Bounds along a uniform stretch of He₂H₂⁴⁺ (60° rhombus)

Two electrons move in the continuum around fixed nuclei: H(1), He(1), H(2) and He(2) go round a rhombus of side R, whose angle at H(1) is 60°. In atomic units Ĥ = h₁ + h₂ + 1/r₁₂ + 12.5773…/R, with h = −∇²/2 − 1/r_H(1) − 2/r_He(1) − 1/r_H(2) − 2/r_He(2), and the last term of Ĥ is the Coulomb energy among the centres. A third electron is also added, with its own h and repulsions. The point group is D2h, with H(1) at (0.87, 0, 0)R, He(1) at (0, 0.50, 0)R, H(2) at (−0.87, 0, 0)R and He(2) at (0, −0.50, 0)R. Enclose the lowest singlet, triplet, doublet and quartet at R = 0.8, 1.5 and 2.5, and the two-electron levels between those sizes.

Bounds are rounded outwards (lower ones down, upper ones up), with a²L rounded down and the tangents' coefficients up. Gaps come from the printed numbers.

Certified lower bounds on the lowest few levels of h are:

R | 1ag | 1b₂u | 1b₃u | 2ag | 1b₁u
0.8 | −7.494 | −4.503 | −4.143 | −2.867 | −3.431
1.5 | −5.078 | −4.079 | −3.236 | −2.538 | −2.676
2.5 | −3.732 | −3.510 | −2.415 | −2.264 | −2.048

The electrons' repulsion is positive, so filling those levels gives a lower bound, called bare. Bazley's bound restores part of the repulsion, by the Cauchy–Schwarz inequality 1/r₁₂ ≥ (Q r₁₂ Q)⁻¹ on a set Q of orbital pairs. Correlated Gaussians give the upper bound. If that lies below Bazley's bound ρ on the next level of the same symmetry (or a later one, if several are treated together), their residual, weighted by the inverse kinetic energy, gives a third lower bound (Temple and Lehmann). The lowest singlet has no node and so is totally symmetric, while for other spins the lower bounds are taken over every symmetry and Gaussians are tried in the likeliest. The leading configurations' weights are uncertified. These first tables omit the Coulomb energy among the centres, and give in brackets the gap to the upper bound as a share of the trial function's mean electron repulsion W.

R | lowest singlet found | W | bare | Bazley | ρ | best enclosure
0.8 | ¹Ag (1ag)² 98% | 1.386 | −14.988 | −13.602 (6.3%) | −9.612 | [−13.5150283, −13.5150051] (0.0017%)
1.5 | ¹Ag (1ag)² 96% | 0.887 | −10.156 | −9.221 (4.9%) | −7.308 | [−9.17779565, −9.17779023] (0.00061%)
2.5 | ¹Ag (1ag)² 76%, (1b₂u)² 22% | 0.472 | −7.464 | −6.889 (3.1%) | −6.161 | [−6.87414953, −6.87413967] (0.0021%)

R | lowest triplet found | W | bare | Bazley | ρ | best enclosure
0.8 | ³B₂u 1ag 1b₂u 99% | 0.911 | −11.997 | −11.076 (2.1%) | −8.962 | [−11.0565980, −11.0565209] (0.0085%)
1.5 | ³B₂u 1ag 1b₂u over 99% | 0.646 | −9.157 | −8.505 (2.0%) | −6.444 | [−8.49181548, −8.49181127] (0.00065%)
2.5 | ³B₂u 1ag 1b₂u over 99% | 0.417 | −7.242 | −6.821 (2.3%) | −5.35 | [−6.8114255, −6.8114130] (0.0030%)

R | lowest doublet found | W | bare | Bazley | ρ | best enclosure
0.8 | ²B₂u | 3.235 | −19.491 | −16.128 (4.5%) | −14.6 | [−15.9940, −15.9820] (0.37%)
1.5 | ²B₂u | 2.377 | −14.235 | −11.765 (4.4%) | −10.182 | [−11.66809, −11.66142] (0.28%)
2.5 | ²B₂u | 1.768 | −10.974 | −9.127 (5.1%) | −8.161 | [−9.04492, −9.03768] (0.41%)

R | lowest quartet found | W | bare | Bazley | ρ | best enclosure
0.8 | ⁴B₁g | 2.468 | −16.140 | −13.592 (2.7%) | −12.057 | [−13.53374, −13.52542] (0.34%)
1.5 | ⁴B₁g | 1.810 | −12.393 | −10.526 (1.9%) | −9.35 | [−10.49673, −10.49189] (0.27%)
2.5 | ⁴B₁g | 1.247 | −9.657 | −8.366 (1.8%) | −7.701 | [−8.34771, −8.34327] (0.36%)

R | triplet − singlet with Bazley's bounds | with the best
0.8 | [2.4390051, 2.5454791] | [2.4584071, 2.4585074]
1.5 | [0.67279023, 0.72918873] | [0.68597475, 0.68598438]
2.5 | [0.05313967, 0.0775870] | [0.06271417, 0.06273653]

Scaling lengths by R turns R²Ĥ into a kinetic energy plus R times a fixed potential, so for the total energy R²E is concave. At each size a, adding the centres' unrounded energy gives totals L ≤ E ≤ U. Chords of a²L bound R²E from below, and the trial function, of kinetic energy T, gives the tangent a²T + a(U − T)R from above. U is raised by 0.0001, which covers the rounding of T for R ≥ a/2.

a | singlet [L, U] | T | a²L | tangent | halfway to the next size
0.8 | [2.2066, 2.2068] | 5.5886 | 1.4122 | 3.5768 − 2.7054R | E(1.15) ∈ [−0.15, 0.35]
1.5 | [−0.7929, −0.7927] | 3.4620 | −1.7841 | 7.7895 − 6.3820R | E(2) ∈ [−1.67, −1.24]
2.5 | [−1.8433, −1.8430] | 3.6466 | −11.5207 | 22.7913 − 13.7240R | —

a | triplet [L, U] | T | a²L | tangent | halfway to the next size
0.8 | [4.6650, 4.6653] | 6.6977 | 2.9856 | 4.2866 − 1.6259R | E(1.15) ∈ [1.03, 1.75]
1.5 | [−0.1070, −0.1068] | 4.7590 | −0.2408 | 10.7078 − 7.2987R | E(2) ∈ [−1.43, −0.97]
2.5 | [−1.7805, −1.7803] | 4.0421 | −11.1282 | 25.2632 − 14.5560R | —